The 4fσ level of ClC²²⁺ at R = 0.3 bohr

An electron in ℝ³ has H = −½Δ − 17/r_A − 6/r_B in atomic units, with A and B fixed 0.3 apart. In ξ = (r_A+r_B)/0.3 and η = (r_B−r_A)/0.3, 4fσ has axial angular momentum m = 0, no node in ξ and 3 nodes in η. We enclose the 4fσ eigenvalue E.

Bounds are rounded outwards (lower ones down, upper ones up). Gaps and percentages come from the printed numbers, unless stated otherwise.

At R = 0 the level is the 4f state of charge 23, at −529/32. 1sσ, 2pσ, 3dσ and 4fσ never cross, so at large R they end at −289/2 (n = 1 on A), −289/8 (n = 2 on A), −18 (n = 1 on B) and −289/18 (n = 3 on A), 4fσ with parabolic numbers n₁ = 0, n₂ = 2. The united-atom series −529/32 − (8993/1680)R² estimates −17.013, without proof.

With E = −(200/9)p², 2r_Ar_B(H−E) splits into
X = −∂(ξ²−1)∂ + p²(ξ²−1) − 6.9ξ on ξ > 1 and Y = −∂(1−η²)∂ + p²(1−η²) − 3.3η on |η| < 1.
Let α be X's lowest eigenvalue, and β Y's fourth. Both grow with p, and they cancel at the p of 4fσ. So any p and λ with α ≥ λ ≥ −β prove E ≥ −(200/9)p², and the reverse inequalities prove the reverse.

For a lower bound take p = 0.88 and λ = −12.48, and put ν = 6.9/2p = 345/88 and x = 1.76(ξ−1). Expand in Laguerre functions, f = e^(−x/2) Σ cₖLₖ(x). X is the diagonal 3.52(k+1/2) − ν(ν−1) − 6.9, plus D†D with D = x d/dx + x/2 − 257/88. D†D is a sum of squares that link neighbouring k. Dropping the squares that reach k ≥ 3 can only lower X + 12.48. It leaves a diagonal tail ≥ 6.45 and this form, exact in the proof and rounded here:
−4.110c₀² − 0.5895c₁² + 2.930c₂² + (2.920c₀ + c₁)² + (1.920c₁ + 2c₂)².
Gaussian elimination, here and below on the exact form, gives the pivots 4.42 (c₀), 2.17 (c₁), 0.128 (c₂). Each negative one counts an eigenvalue under λ, and with no negative pivot, α ≥ −12.48.

On series Σ (2l+1)uₗPₗ(η) of Legendre polynomials, Y − 12.48 has the form Σ [(2l+1)(l²+l−15.78)uₗ² + 3.3(l+1)(uₗ−uₗ₊₁)² + 0.7744(l+1)(l+2)(uₗ−uₗ₊₂)²/(2l+3)]. Dropping the squares that reach l ≥ 7 leaves a tail ≥ 40.22 and this symmetric 7×7 band matrix:
l | diagonal | to l+1 | to l+2 | pivot
0 | −11.96 | −3.3 | −0.5163 | −12.0
1 | −30.51 | −6.6 | −0.9293 | −29.6
2 | −30.56 | −9.9 | −1.328 | −29.1
3 | −0.7098 | −13.2 | −1.721 | 2.55
4 | 71.12 | −16.5 | −2.112 | 7.30
5 | 194.4 | −19.8 | – | 107
6 | 362.8 | – | – | 355
With 3 negative pivots, β ≥ 12.48 and E ≥ −(200/9)(0.88)² ≥ −17.21.

For an upper bound keep every square, but set the coefficients with k ≥ 3 or l ≥ 7 to zero, which can only raise α and β. At p = 0.87, λ = −12.5 and ν = 115/29, X + 12.5 gives
−4.420c₀² − 0.9398c₁² + 2.540c₂² + (2.966c₀ + c₁)² + (1.966c₁ + 2c₂)² + (0.9655c₂)²,
which is about −0.041 at (c₀, c₁, c₂) = (−1, 2, −1), so α < −12.5. Y − 12.5 gives Σ [(2l+1)(l²+l−15.8)uₗ² + 3.3(l+1)(uₗ−uₗ₊₁)² + 0.7569(l+1)(l+2)(uₗ−uₗ₊₂)²/(2l+3)]:
l | diagonal | to l+1 | to l+2 | pivot
0 | −12.00 | −3.3 | −0.5046 | −12.0
1 | −30.59 | −6.6 | −0.9083 | −29.7
2 | −30.70 | −9.9 | −1.298 | −29.3
3 | −0.9097 | −13.2 | −1.682 | 2.33
4 | 70.86 | −16.5 | −2.064 | 1.06
5 | 196.6 | −19.8 | – | −430
6 | 388.4 | – | – | 396
With 4 negative pivots, β < 12.5 and E < −16.82.

Keeping N Laguerre and L Legendre terms, and tuning p, gives these bounds on E. The spreads are the distances between the two bounds on α, and on β, at the true p.
N | L | α spread | β spread | lower | upper | gap/(−E) | time
0 | 0 | – | – | −37.5 | none | – | 5 ms
2 | 5 | 3 | 0.3 | −19.1 | −14.6 | 26% | 8 ms
3 | 7 | 0.1 | 0.0002 | −17.16 | −16.95 | 1.2% | 7 ms
4 | 7 | 2×10⁻⁵ | 0.0002 | −17.07283 | −17.07251 | 0.0019% | 7 ms
4 | 9 | 2×10⁻⁵ | 1×10⁻⁸ | −17.072545 | −17.072514 | 0.00018% | 7 ms
5 | 9 | 6×10⁻⁷ | 1×10⁻⁸ | −17.07253327 | −17.07253244 | 4.9×10⁻⁶% | 6 ms
The first row, with no squares, solves 2p + 3.45/p − 11.9025/p² = −1.8. With long cuts but one whole group of squares omitted, the bound is −23.8 without D†D (39% too low), −23.7 without 3.3(1−η) (39% too low) and −17.61 without p²(1−η²) (3.1% too low). The estimate −17.013 was 0.35% too high.

Uncertified, the eigenfunctions of X and Y for 4fσ have ⟨ξ⟩ = 3.872, ⟨ξ²⟩ = 17.15, ⟨η⟩ = −0.072 and ⟨η²⟩ = 0.511. So ⟨1/r_A⟩ = (20/3)(3.872 − 0.072)/(17.15 − 0.511) = 1.52, ⟨1/r_B⟩ = (20/3)(3.872 + 0.072)/(17.15 − 0.511) = 1.58. Their unrounded values give ⟨−½Δ⟩ = 18.3 and, by the virial theorem, dE/dR = −4.1.

Changing the number of ξ nodes from 0, cuts that reach a gap of 0.01% before rounding give:
level | ξ, η nodes | p | N | L | E
4fσ | 0, 3 | 0.88 | 4 | 7 | [−17.073, −17.072]
5fσ | 1, 3 | 0.70 | 5 | 7 | [−10.862, −10.860]
6fσ | 2, 3 | 0.58 | 10 | 7 | [−7.5110, −7.5109]
7fσ | 3, 3 | 0.50 | 18 | 7 | [−5.5015, −5.5014]
8fσ | 4, 3 | 0.43 | 29 | 7 | [−4.2023, −4.2022]
Written as −529/(2(n−δ)²), their midpoints have the quantum defects δ ≈ 0.064, 0.065, 0.066, 0.066 and 0.066.